H₆⁵⁺ as a ladder: a lower bound from the local energy of a combination of Slater functions

An electron moves around these fixed nuclei, with positions (x, y, z) in bohr:
  1: charge 1 at (1.6, 0.8, 0)
  2: charge 1 at (1.6, −0.8, 0)
  3: charge 1 at (0, 0.8, 0)
  4: charge 1 at (0, −0.8, 0)
  5: charge 1 at (−1.6, 0.8, 0)
  6: charge 1 at (−1.6, −0.8, 0)
E is the ground-state energy. In atomic units, without the constant repulsion between the nuclei, H = −∇²/2 + V, where V is the sum over the nuclei of −(charge)/(distance from the nucleus). Write Δ for ∇².
A variational calculation with many Gaussians gives E ≈ −3.4492 (computed). The task is to prove a lower bound without a basis set.

Terms that are alike share a coefficient, and are written as sums:
  Σ is over all the nuclei
  Σ_A is over nuclei 1, 2, 5 and 6
  Σ_B is over nuclei 3 and 4
  Σ_K is over the pairs (1, 2) and (5, 6), 1.6 apart
  Σ_L is over the pairs (1, 3), (2, 4), (5, 3) and (6, 4), 1.6 apart
  Σ_M is over the pair (3, 4), 1.6 apart
  Σ_N is over the pairs (1, 4), (2, 3), (5, 4) and (6, 3), 2.3 apart
  Σ_T is over the triples (1, 2, 3), (2, 1, 4), (5, 6, 3) and (6, 5, 4)
  Σ_U is over the triples (1, 3, 4), (2, 4, 3), (5, 3, 4) and (6, 4, 3)
Inside a sum, a, b and d are the electron's distances from the first, second and third nucleus. So |∇a| = 1 and Δa = 2/a, and c = ∇a·∇b is the cosine of the angle between the directions to the two nuclei. Also r² = x² + y² + z².

For a positive function P, which may have cusps but no kink across a surface, the local energy of φ = P is
  W = Hφ/φ = V − ΔP/(2P).
For any state ψ, integration by parts gives ⟨ψ|H − W|ψ⟩ = ∫|∇ψ − ψ∇φ/φ|²/2 ≥ 0, so E ≥ inf W (Barta's inequality). If P is a linear combination of fixed functions, W ≥ a given bound is one linear constraint on the coefficients for each point, so the best bound comes from linear programs, and needs no integrals. Only a few constraints are active. Adding a multiple of f to P changes W at the rate ((V − W)f − Δf/2)/P. The sum of these rates, weighted by the active constraints' Lagrange multipliers, is the rate at which the best bound starts to change, so it gives the coefficient's sign. The exception is an f that outgrows P far away, as a negative coefficient would then make P negative. Limits are for ε → 0⁺. Where W diverges, the constraint is that its leading coefficient is not negative, and the rates are those of that coefficient. The rates use the printed coefficients. Multipliers and optimized values are only computed. The multipliers add up to 1, apart from those where W diverges, and negligible ones are left out. “Proved” means that P > 0 and W ≥ the bound were verified for all configurations by interval arithmetic on boxes, with 1/r as a coordinate far away, and with each pole bounded through its coefficient. Proved bounds are rounded down, and the gaps and their percentages come from the bounds and E as printed.

Far away, W tends to −k²/2 if P falls off as exp(−kr), so the bound can only approach E if k ≤ √(−2E) ≈ 2.63. Start with equal orbitals on all the nuclei, P = Σ(exp(−2.3a)). At a nucleus, W has a pole with coefficient 2.3/P minus the charge. For one nucleus of each kind:
  nucleus 1: P ≈ 1.057, coefficient 1.176
  nucleus 3: P ≈ 1.087, coefficient 1.116
No pole is negative, and E ≥ −4.98 is proved, which leaves a gap of 1.5 to the computed E. W is lowest at (0.7, 0, 0), 1.1 from nuclei 3 and 4, which is constraint (1).

Each new term comes from a scan of simple ones, with exponents and constants sized from the variational calculation. Every candidate in turn is added, with all the coefficients roughly optimized, and is set aside if that fails or makes them very large. One of the rest is picked by how close its bound comes to the computed E, with a penalty for a long formula. The other candidates shown are sampled afterwards, favouring those that gain, but leaving out any that beat it or nearly tie. Pairs of the candidates shown are tried too, though some may be skipped. A pair is kept only if it looks clearly better than those tried that include the term picked and have no tiny coefficient. The search also tries dropping a term that it added earlier. These tries are reported only when they are adopted.

Round 1. About 110 candidates are tried for a term βf, including these:
  f = Σ_L((b² − a²) exp(−4b)), Δf = Σ_L((8a²/b − 24b − 16a² + 16ac + 16b²) exp(−4b)).
  f = Σ_M(b² exp(−2.3a) + a² exp(−2.3b)), Δf = Σ_M((6 − 4.6b²/a + 5.29b² − 9.2bc) exp(−2.3a) + (6 − 4.6a²/b + 5.29a² − 9.2ac) exp(−2.3b)). It outgrows P far away, so β ≥ 0.
  f = Σ_N((a + b) exp(−1.15a − 1.15b)), Δf = Σ_N((2/a − 2.3(a + b)/a + 2/b − 2.3(a + b)/b − 4.6(1 + c) + 2.645(1 + c)(a + b)) exp(−1.15a − 1.15b)). It outgrows P far away, so β ≥ 0.
  f = Σ_T(abd exp(−0.77a − 0.77b − 0.77d)).
  f = Σ_M(exp(−2.3a − 1.15b) + exp(−1.15a − 2.3b)), Δf = Σ_M((−4.6/a − 2.3/b + 1.3225(5 + 4c)) exp(−2.3a − 1.15b) + (−2.3/a − 4.6/b + 1.3225(5 + 4c)) exp(−1.15a − 2.3b)).
  f = Σ_B(a³ exp(−2.3a)), Δf = Σ_B((12a − 18.4a² + 5.29a³) exp(−2.3a)). It outgrows P far away, so β ≥ 0.
  f = Σ_N(a² exp(−2.3b)), Δf = Σ_N((6 − 4.6a²/b + 5.29a² − 9.2ac) exp(−2.3b)). It outgrows P far away, so β ≥ 0.
With all the coefficients optimized again:
  f | rate at (1) | best β | bound
  Σ_L((b² − a²) exp(−4b)) | 1.7 | 0.079 | −4.85
  Σ_M(b² exp(−2.3a) + a² exp(−2.3b)) | −2.0 | no gain (meaning under about 1% of what is left to gain)
  Σ_N((a + b) exp(−1.15a − 1.15b)) | 2.4 | 2.7 | −3.88
  Σ_T(abd exp(−0.77a − 0.77b − 0.77d)) | 1.5 | 1.0 | −4.50
  Σ_M(exp(−2.3a − 1.15b) + exp(−1.15a − 2.3b)) | 0.15 | 1.1 | −4.93
  Σ_B(a³ exp(−2.3a)) | 0.89 | 0.31 | −4.83
  Σ_N(a² exp(−2.3b)) | −3.6 | no gain
Keep Σ_N((a + b) exp(−1.15a − 1.15b)), so that P = Σ(exp(−2.3a)) + β Σ_N((a + b) exp(−1.15a − 1.15b)).
With β = 3, E ≥ −3.89 is proved, which leaves a gap of 0.44.
At the optimum, the active constraint is:
  (1) (0, 0.34, 0), 0.46 from nucleus 3: multiplier 1

Round 2. About 110 candidates are tried for a term γf, including these:
  f = Σ_M(exp(−1.15a − 1.15b)/(a + b)), Δf = Σ_M((−2.3/(a(a + b)) − 2.3/(b(a + b)) + 2.645(1 + c)/(a + b) − 2/(a(a + b)²) − 2/(b(a + b)²) + 4.6(1 + c)/(a + b)² + 4(1 + c)/(a + b)³) exp(−1.15a − 1.15b)).
  f = Σ_U(exp(−0.77a − 0.77b − 0.77d)).
  f = z² exp(−2.3√(3 + r²))/(3 + r²), Δf = (2/(3 + r²) − 16.1z²/((3 + r²)√(3 + r²)) − 14z²/(3 + r²)² + 5.29r²z²/(3 + r²)² + 11.5r²z²/((3 + r²)²√(3 + r²)) + 8r²z²/(3 + r²)³) exp(−2.3√(3 + r²)).
  f = Σ_K(exp(−0.46a − 1.84b) + exp(−1.84a − 0.46b)), Δf = Σ_K((−0.92/a − 3.68/b + 0.2116(17 + 8c)) exp(−0.46a − 1.84b) + (−3.68/a − 0.92/b + 0.2116(17 + 8c)) exp(−1.84a − 0.46b)).
  f = Σ_A(a exp(−2.3a)), Δf = Σ_A((2/a − 9.2 + 5.29a) exp(−2.3a)).
  f = Σ_L(exp(−2.3a)/(3 + b)), Δf = Σ_L((−4.6/(a(3 + b)) + 5.29/(3 + b) − 2/(b(3 + b)²) + 4.6c/(3 + b)² + 2/(3 + b)³) exp(−2.3a)).
  f = Σ_L(a² exp(−2.3b)), Δf = Σ_L((6 − 4.6a²/b + 5.29a² − 9.2ac) exp(−2.3b)). It outgrows P far away, so γ ≥ 0.
With all the coefficients optimized again:
  f | rate at (1) | best γ | bound
  Σ_M(exp(−1.15a − 1.15b)/(a + b)) | 0.19 | 1.2 | −3.80
  Σ_U(exp(−0.77a − 0.77b − 0.77d)) | 0.15 | 3.0 | −3.68
  z² exp(−2.3√(3 + r²))/(3 + r²) | −0.0027 | −41 | −3.76
  Σ_K(exp(−0.46a − 1.84b) + exp(−1.84a − 0.46b)) | −0.075 | −0.66 | −3.82
  Σ_A(a exp(−2.3a)) | −0.099 | −0.89 | −3.79
  Σ_L(exp(−2.3a)/(3 + b)) | −0.022 | −2.0 | −3.83
  Σ_L(a² exp(−2.3b)) | 0.21 | 0.32 | −3.85
Keep Σ_U(exp(−0.77a − 0.77b − 0.77d)), so that P = Σ(exp(−2.3a)) + β Σ_N((a + b) exp(−1.15a − 1.15b)) + γ Σ_U(exp(−0.77a − 0.77b − 0.77d)).
With γ = 3 and β = 2, E ≥ −3.69 is proved, which leaves a gap of 0.24.
At the optimum, the active constraint is:
  (1) (0.5, 1.1, 0), 0.58 from nucleus 3: multiplier 1

Round 3. So far k = 2.3. Try other values in P = Σ(exp(−ka)) + β Σ_N((a + b) exp(−0.5ka − 0.5kb)) + γ Σ_U(exp(−ka/3 − kb/3 − kd/3)), with k/3 rounded up to two digits, optimizing the coefficients for each:
  k = 1.8: −3.808
  k = 2.1: −3.709
  k = 2.2: −3.677
  k = 2.3: −3.684
  k = 2.4: −3.704
  k = 2.6: −3.775
Keep k = 2.2, so that P = Σ(exp(−2.2a)) + β Σ_N((a + b) exp(−1.1a − 1.1b)) + γ Σ_U(exp(−0.74a − 0.74b − 0.74d)).
With γ = 3 and β = 1.8, E ≥ −3.68 is proved, which leaves a gap of 0.23.
At the optimum, the active constraints are:
  (1) (0.44, 0.97, 0), 0.47 from nucleus 3: multiplier 0.63
  (2) (1.4, 0, 0), 0.82 from nuclei 1 and 2: multiplier 0.37

Round 4. About 110 candidates are tried for a term δf, including these:
  f = exp(−4√(3 + r²)), Δf = (16r²/(3 + r²) + 4r²/((3 + r²)√(3 + r²)) − 12/√(3 + r²)) exp(−4√(3 + r²)).
  f = Σ_K(exp(−2.2b)/(1 + a) + exp(−2.2a)/(1 + b)), Δf = Σ_K((−4.4/(a(1 + b)) + 4.84/(1 + b) − 2/(b(1 + b)²) + 4.4c/(1 + b)² + 2/(1 + b)³) exp(−2.2a) + (−4.4/(b(1 + a)) + 4.84/(1 + a) − 2/(a(1 + a)²) + 4.4c/(1 + a)² + 2/(1 + a)³) exp(−2.2b)).
  f = Σ_N(b exp(−2.2a)), Δf = Σ_N((2/b − 4.4b/a + 4.84b − 4.4c) exp(−2.2a)).
  f = Σ_K(exp(−2.2b)/(3 + a) + exp(−2.2a)/(3 + b)), Δf = Σ_K((−4.4/(a(3 + b)) + 4.84/(3 + b) − 2/(b(3 + b)²) + 4.4c/(3 + b)² + 2/(3 + b)³) exp(−2.2a) + (−4.4/(b(3 + a)) + 4.84/(3 + a) − 2/(a(3 + a)²) + 4.4c/(3 + a)² + 2/(3 + a)³) exp(−2.2b)).
With all the coefficients optimized again:
  f | rates at (1), (2) | weighted sum | best δ | bound
  exp(−4√(3 + r²)) | −0.00012, −0.00014 | −0.00013 | −320 | −3.643
  Σ_K(exp(−2.2b)/(1 + a) + exp(−2.2a)/(1 + b)) | −0.044, 0.13 | 0.020 | no gain
  Σ_N(b exp(−2.2a)) | −0.22, −0.63 | −0.37 | −0.22 | −3.616
  Σ_K(exp(−2.2b)/(3 + a) + exp(−2.2a)/(3 + b)) | −0.024, 0.021 | −0.0074 | no gain
Keep Σ_N(b exp(−2.2a)), so that P = Σ(exp(−2.2a)) + β Σ_N((a + b) exp(−1.1a − 1.1b)) + γ Σ_U(exp(−0.74a − 0.74b − 0.74d)) + δ Σ_N(b exp(−2.2a)).
With δ = −0.22, γ = 2.8 and β = 1.3, E ≥ −3.617 is proved, which leaves a gap of 0.17.
At the optimum, the active constraints are:
  (1) (0.6, 1.1, 0), 0.67 from nucleus 3: multiplier 0.95
  (2) (1.8, 1.2, 0), 0.45 from nucleus 1: multiplier 0.05

Round 5. About 110 candidates are tried for a term ηf, including these:
  f = Σ_M(b exp(−2.2a) + a exp(−2.2b)), Δf = Σ_M((2/b − 4.4b/a + 4.84b − 4.4c) exp(−2.2a) + (2/a − 4.4a/b + 4.84a − 4.4c) exp(−2.2b)).
  f = Σ_A(a exp(−2.2a)), Δf = Σ_A((2/a − 8.8 + 4.84a) exp(−2.2a)).
  f = Σ_L(exp(−2.2b)/(1 + a)), Δf = Σ_L((−4.4/(b(1 + a)) + 4.84/(1 + a) − 2/(a(1 + a)²) + 4.4c/(1 + a)² + 2/(1 + a)³) exp(−2.2b)).
  f = Σ_K(exp(−1.1a − 1.1b)), Δf = Σ_K((−2.2/a − 2.2/b + 2.42(1 + c)) exp(−1.1a − 1.1b)).
  f = Σ_K(exp(−1.1a − 2.2b) + exp(−2.2a − 1.1b)), Δf = Σ_K((−2.2/a − 4.4/b + 1.21(5 + 4c)) exp(−1.1a − 2.2b) + (−4.4/a − 2.2/b + 1.21(5 + 4c)) exp(−2.2a − 1.1b)).
  f = Σ_L(ab exp(−2a − 2b)), Δf = Σ_L((2a/b + 2b/a − 8a − 8b + 2c + 8ab − 4ac − 4bc + 8abc) exp(−2a − 2b)).
With all the coefficients optimized again:
  f | rates at (1), (2) | weighted sum | best η | bound
  Σ_M(b exp(−2.2a) + a exp(−2.2b)) | 0.30, −0.13 | 0.28 | 0.091 | −3.597
  Σ_A(a exp(−2.2a)) | −0.019, 0.54 | 0.0090 | no gain
  Σ_L(exp(−2.2b)/(1 + a)) | 0.090, −0.065 | 0.082 | 0.36 | −3.593
  Σ_K(exp(−1.1a − 1.1b)) | −0.035, 0.010 | −0.033 | −0.18 | −3.611
  Σ_K(exp(−1.1a − 2.2b) + exp(−2.2a − 1.1b)) | −0.032, −0.066 | −0.034 | −0.15 | −3.612
  Σ_L(ab exp(−2a − 2b)) | 0.045, 0.020 | 0.044 | 2.9 | −3.543
Keep Σ_L(ab exp(−2a − 2b)), so that P = Σ(exp(−2.2a)) + β Σ_N((a + b) exp(−1.1a − 1.1b)) + γ Σ_U(exp(−0.74a − 0.74b − 0.74d)) + δ Σ_N(b exp(−2.2a)) + η Σ_L(ab exp(−2a − 2b)).
With η = 2.9, δ = −0.224, γ = 2 and β = 1.09, E ≥ −3.545 is proved, which leaves a gap of 0.096.
At the optimum, the active constraints are:
  (1) (1.6, 0, 0), 0.80 from nuclei 1 and 2: multiplier 0.44
  (2) (0.42, 0.66, 0), 0.44 from nucleus 3: multiplier 0.36
  (3) (2.1, 1.3, 0), 0.71 from nucleus 1: multiplier 0.11
  (4) (0, 0.1, 0.4), 0.81 from nucleus 3: multiplier 0.07
  (5) (1.4, 0.9, 0), 0.22 from nucleus 1: multiplier 0.02

Round 6. About 110 candidates are tried for a term ζf, including these:
  f = Σ_K(exp(−1.1a − 1.1b)).
  f = Σ_T(abd exp(−0.74a − 0.74b − 0.74d)).
  f = Σ_L(exp(−1.1a − 2.2b)), Δf = Σ_L((−2.2/a − 4.4/b + 1.21(5 + 4c)) exp(−1.1a − 2.2b)).
  f = Σ_K(exp(−2.2b)/(1 + a) + exp(−2.2a)/(1 + b)).
  f = Σ_N(exp(−1.1a − 1.1b)/(a + b)), Δf = Σ_N((−2.2/(a(a + b)) − 2.2/(b(a + b)) + 2.42(1 + c)/(a + b) − 2/(a(a + b)²) − 2/(b(a + b)²) + 4.4(1 + c)/(a + b)² + 4(1 + c)/(a + b)³) exp(−1.1a − 1.1b)).
  f = Σ_K(ab exp(−3a − 3b)), Δf = Σ_K((2a/b + 2b/a − 6a(2 + c) − 6b(2 + c) + 2c + 18ab(1 + c)) exp(−3a − 3b)).
With all the coefficients optimized again:
  f | rates at (1), (2), (3), (4), (5) | weighted sum | best ζ | bound
  Σ_K(exp(−1.1a − 1.1b)) | 0.42, −0.054, 0.030, −0.037, 0.044 | 0.17 | 0.17 | −3.525
  Σ_T(abd exp(−0.74a − 0.74b − 0.74d)) | −0.088, −0.37, 0.46, −0.083, −1.7 | −0.16 | no gain
  Σ_L(exp(−1.1a − 2.2b)) | −0.048, 0.16, −0.037, −0.094, 0.063 | 0.027 | no gain
  Σ_K(exp(−2.2b)/(1 + a) + exp(−2.2a)/(1 + b)) | 0.28, −0.065, 0.096, −0.040, 0.85 | 0.12 | 0.23 | −3.529
  Σ_N(exp(−1.1a − 1.1b)/(a + b)) | 0.033, 0.017, −0.030, −0.0024, 0.020 | 0.018 | 0.46 | −3.539
  Σ_K(ab exp(−3a − 3b)) | 0.033, −0.00091, −0.0032, −0.00055, −0.00044 | 0.014 | 2.5 | −3.521
Keep Σ_K(ab exp(−3a − 3b)), so that P = Σ(exp(−2.2a)) + β Σ_N((a + b) exp(−1.1a − 1.1b)) + γ Σ_U(exp(−0.74a − 0.74b − 0.74d)) + δ Σ_N(b exp(−2.2a)) + η Σ_L(ab exp(−2a − 2b)) + ζ Σ_K(ab exp(−3a − 3b)).
With ζ = 3, η = 3.5, δ = −0.2, γ = 2.8 and β = 0.9, E ≥ −3.524 is proved, which leaves a gap of 0.075.
At the optimum, the active constraints are:
  (1) (0, 0.6, 0.7), 0.73 from nucleus 3: multiplier 0.66
  (2) (0.38, 0.84, 0.01), 0.38 from nucleus 3: multiplier 0.26
  (3) (2.3, 1.4, 0), 0.92 from nucleus 1: multiplier 0.06
  (4) (1.5, 0, 0), 0.81 from nuclei 1 and 2: multiplier 0.02

Round 7. About 110 candidates are tried for a term κf, including these:
  f = Σ_A(a³ exp(−2.2a)), Δf = Σ_A((12a − 17.6a² + 4.84a³) exp(−2.2a)). It outgrows P far away, so κ ≥ 0.
  f = Σ_M(exp(−1.1a − 2.2b) + exp(−2.2a − 1.1b)), Δf = Σ_M((−2.2/a − 4.4/b + 1.21(5 + 4c)) exp(−1.1a − 2.2b) + (−4.4/a − 2.2/b + 1.21(5 + 4c)) exp(−2.2a − 1.1b)).
  f = Σ_A(exp(−2.2a)), Δf = Σ_A((4.84 − 4.4/a) exp(−2.2a)).
  f = Σ_N(exp(−1.1a − 2.2b)), Δf = Σ_N((−2.2/a − 4.4/b + 1.21(5 + 4c)) exp(−1.1a − 2.2b)).
  f = Σ_M((a² − b²) exp(−6a) + (b² − a²) exp(−6b)), Δf = Σ_M((−36a + 12b²/a + 36a² − 36b² + 24bc) exp(−6a) + (12a²/b − 36b − 36a² + 24ac + 36b²) exp(−6b)).
  f = x² exp(−2.2√(3 + r²))/(3 + r²), Δf = (2/(3 + r²) − 15.4x²/((3 + r²)√(3 + r²)) − 14x²/(3 + r²)² + 4.84r²x²/(3 + r²)² + 11r²x²/((3 + r²)²√(3 + r²)) + 8r²x²/(3 + r²)³) exp(−2.2√(3 + r²)).
  f = Σ_B(a² exp(−4a)), Δf = Σ_B((6 − 24a + 16a²) exp(−4a)).
With all the coefficients optimized again:
  f | rates at (1), (2), (3), (4) | weighted sum | best κ | bound
  Σ_A(a³ exp(−2.2a)) | −0.0052, −0.32, 0.98, −0.34 | −0.035 | no gain
  Σ_M(exp(−1.1a − 2.2b) + exp(−2.2a − 1.1b)) | −0.021, 0.014, −0.0041, −0.024 | −0.011 | −0.57 | −3.516
  Σ_A(exp(−2.2a)) | −0.084, −0.16, 0.55, −0.17 | −0.067 | no gain
  Σ_N(exp(−1.1a − 2.2b)) | −0.023, 0.045, −0.011, −0.00051 | −0.0042 | −0.47 | −3.520
  Σ_M((a² − b²) exp(−6a) + (b² − a²) exp(−6b)) | 0.27, 0.56, 0.00022, 0.00069 | 0.32 | 0.015 | −3.517
  x² exp(−2.2√(3 + r²))/(3 + r²) | −0.0029, −0.0013, 0.0013, 0.0031 | −0.0021 | −4.8 | −3.513
  Σ_B(a² exp(−4a)) | 0.048, 0.011, −0.0071, −0.018 | 0.034 | 0.64 | −3.506
Keep Σ_B(a² exp(−4a)), so that P = Σ(exp(−2.2a)) + β Σ_N((a + b) exp(−1.1a − 1.1b)) + γ Σ_U(exp(−0.74a − 0.74b − 0.74d)) + δ Σ_N(b exp(−2.2a)) + η Σ_L(ab exp(−2a − 2b)) + ζ Σ_K(ab exp(−3a − 3b)) + κ Σ_B(a² exp(−4a)).
With κ = 0.6, ζ = 9, η = 2.2, δ = −0.18, γ = 3 and β = 0.85, E ≥ −3.507 is proved, which leaves a gap of 0.058.

In all, P = Σ(exp(−2.2a)) + 0.85 Σ_N((a + b) exp(−1.1a − 1.1b)) + 3 Σ_U(exp(−0.74a − 0.74b − 0.74d)) − 0.18 Σ_N(b exp(−2.2a)) + 2.2 Σ_L(ab exp(−2a − 2b)) + 9 Σ_K(ab exp(−3a − 3b)) + 0.6 Σ_B(a² exp(−4a))
gives E ≥ −3.507. The gap is 1.7% of the binding energy, −E.